A donor in a prolate valley and a magnetic field

The masses along x, y and z are 1, 1 and 10. In effective atomic units H = ½(p_x + A_x)² + ½(p_y + A_y)² + 0.05p_z² − 1/r, with A = 1.5(−y, x, 0) for a field B = 3. Enclose E, the lowest level with L_z = m = −2 and odd parity under z → −z, in the 3D continuum.

Bounds are rounded outwards (lower ones down, upper ones up). Gaps and percentages come from the printed numbers.

Without the attraction the spectrum starts at E₀ = 1.5, the lowest Landau level.

Lowering every inverse mass to 0.1 and dropping the harmonic term leaves a Coulomb level with n = 4, so E ≥ −1/(2·0.1·4²) − 3 ≥ −3.3125. The kinetic energy contains 0.05(p_x² + p_y² + p_z²) and 0.45(p_x² + p_y²). Each can take part of the charge, as a Coulomb problem in 3 and 2 dimensions with n ≥ 4 and 5/2. Shares in the ratio 1.6 : 5.625 give E ≥ −1/14.45 − 3 ≥ −3.0693. From above, the trial function r³ e^(−λr) with nℓ = 4f has ⟨H⟩ = 0.35λ² − 0.25λ − 3 + 16.875/λ², and λ = 2.7 gives E ≤ 1.1914.

To prove E ≥ ε, show that H − ε has no negative eigenvalue. For a share t of the kinetic energy, write H − ε = [t(p² + λ²)/2 − 1/r] + W. The bracket is diagonal in the Sturmians, which are Coulomb functions with the common exponent λ and ⟨1/r⟩ = 1. Its entries are tλn − 1, with n = radial nodes + ℓ + 1, so only the first few are negative. W is a sum of squares ‖Xψ‖². Projecting each Xψ on a few Sturmians can only lower it, and leaves a finite matrix (Bazley–Fox).

Take t = 0.1, λ = 1.7 and ε = 0.9054, so that W = 0.45|p_x − ip_y − 1.5i(x − iy)|² + 0.1125(x² + y²) + 0.0001 in this sector, where |X|² means X†X. Drop the last term, which is positive. Let c₁ to c₈ be ψ's coefficients on (nℓ) = 4f, 5f, 6f, 6h, 7f, 7h, 8f, 8h. The bracket is nonnegative on all others, and on these it gives
  −0.32c₁² − 0.15c₂² + 0.02c₃² + 0.02c₄² + 0.19c₅² + 0.19c₆² + 0.36c₇² + 0.36c₈².
Projected on n ≤ 6, the term in |p_x − ip_y − 1.5i(x − iy)|² adds
  4.839(c₁ − 1.892c₂ + 1.373c₃ − 0.9953c₄ − 0.4446c₅ + 0.4207c₆ + 0.05421c₇ − 0.05893c₈)²
  + 3.762(c₂ − 2.730c₃ + 0.2043c₄ + 1.776c₅ − 1.264c₆ − 0.3252c₇ + 0.3536c₈)².
The term in x² + y² adds
  1.374(c₁ − (3√2/4)c₂ + (1/2)c₃ − (√5/5)c₄ − (√30/60)c₅ + (√15/30)c₆)²
  + 1.889(c₂ − √2 c₃ + (4√10/55)c₄ + (√15/5)c₅ − (√30/11)c₆ − 0.1557c₇ + 0.1693c₈)²
  + 0.9814(c₃ − 1.351c₅ + (2√330/75)c₇)²
  + 1.124(c₄ − (41√3/90)c₆ + (√78/45)c₈)²
  + 0.3023(c₅ − (2√11/11)c₇)²
  + 0.7740(c₆ − (√26/13)c₈)².
The sum has the diagonal 5.89, 24.4, 42.3, 6.47, 16.3, 9.02, 1.16, 1.06. Eliminating c₈ down to c₁ gives the pivots 1.06, 0.925, 2.96, 2.76, 4.21, 2.01, 0.892, 0.014. With no negative pivots, E ≥ 0.9054.

Now every square is projected on n ≤ N + 1. The upper bound is Rayleigh–Ritz's on n ≤ N, with its own λ, and both are checked in interval arithmetic.
N | functions | λ | t | lower | upper | gap/binding | seconds, given λ
4 | 1 | 3.5 | 0.05 | 0.959 | 1.20 | 0.46 | 0.09
5 | 2 | 4 | 0.042 | 0.9688 | 1.032 | 0.12 | 0.1
6 | 4 | 4.5 | 0.036 | 0.9713 | 0.997 | 0.049 | 0.07
8 | 9 | 4.5 | 0.036 | 0.97242 | 0.9746 | 0.0041 | 0.07
10 | 16 | 4.5 | 0.036 | 0.972466 | 0.97270 | 4.4e-4 | 0.06
13 | 30 | 5 | 0.031 | 0.97247307 | 0.9724765 | 6.5e-6 | 0.09
17 | 56 | 6 | 0.023 | 0.972473225 | 0.972473253 | 5.3e-8 | 0.1
The binding energy obeys 0.527526747 ≤ E₀ − E ≤ 0.527526775, and relative gaps use its lower end. The earlier lower bounds fall short of the best upper one by 812% (heaviest mass), 766% (split charge) and 13% (the worked projection).

At N = 10 and ε = 0.972466, W = 0.482|p_x − ip_y − 1.5i(x − iy)|² + 0.0405(x² + y²) + 0.032p_z² + 0.001034. Without the term in |p_x − ip_y − 1.5i(x − iy)|², the bound is 0.77; without x² + y², the bound is 0.894; without p_z², the bound is 0.874.

Keeping only the lowest angular momenta (up to max ℓ + 1 in the projections), at N = 10 and the same λ, with t searched afresh:
max ℓ | its weight in ψ at N = 17 (uncertified) | lower | upper
3 | 0.9947 | 0.9699 | 0.9749
5 | 0.0042 | 0.97223 | 0.9738
7 | 0.0011 | 0.972464 | 0.97270

The best Ritz function's moments (uncertified), with the first trial's in brackets, are ⟨1/r⟩ ≈ 0.643 (0.675), ⟨x² + y²⟩ ≈ 1.91 (2.06), ⟨z²⟩ ≈ 1.06 (1.03), ⟨p_x² + p_y²⟩ ≈ 4.72 (4.86) and ⟨p_z²⟩ ≈ 2.18 (2.43).

Other levels, bounded the same way:
sector | level | lower | upper | level − E ≥ | ≤
m = 0, even in z | 1 | −0.32780 | −0.32768 | −1.30028 | −1.30015
m = 0, odd in z | 1 | 0.53887 | 0.53888 | −0.43361 | −0.43359
m = −1, even in z | 1 | 0.55514 | 0.55516 | −0.41734 | −0.41731

Varying B:
B | E₀ | binding at least | at most
0.9 | 0.45 | 0.32630 | 0.32631
2.1 | 1.05 | 0.45841 | 0.45842
3 | 1.5 | 0.52752 | 0.52753
4.2 | 2.1 | 0.60106 | 0.60109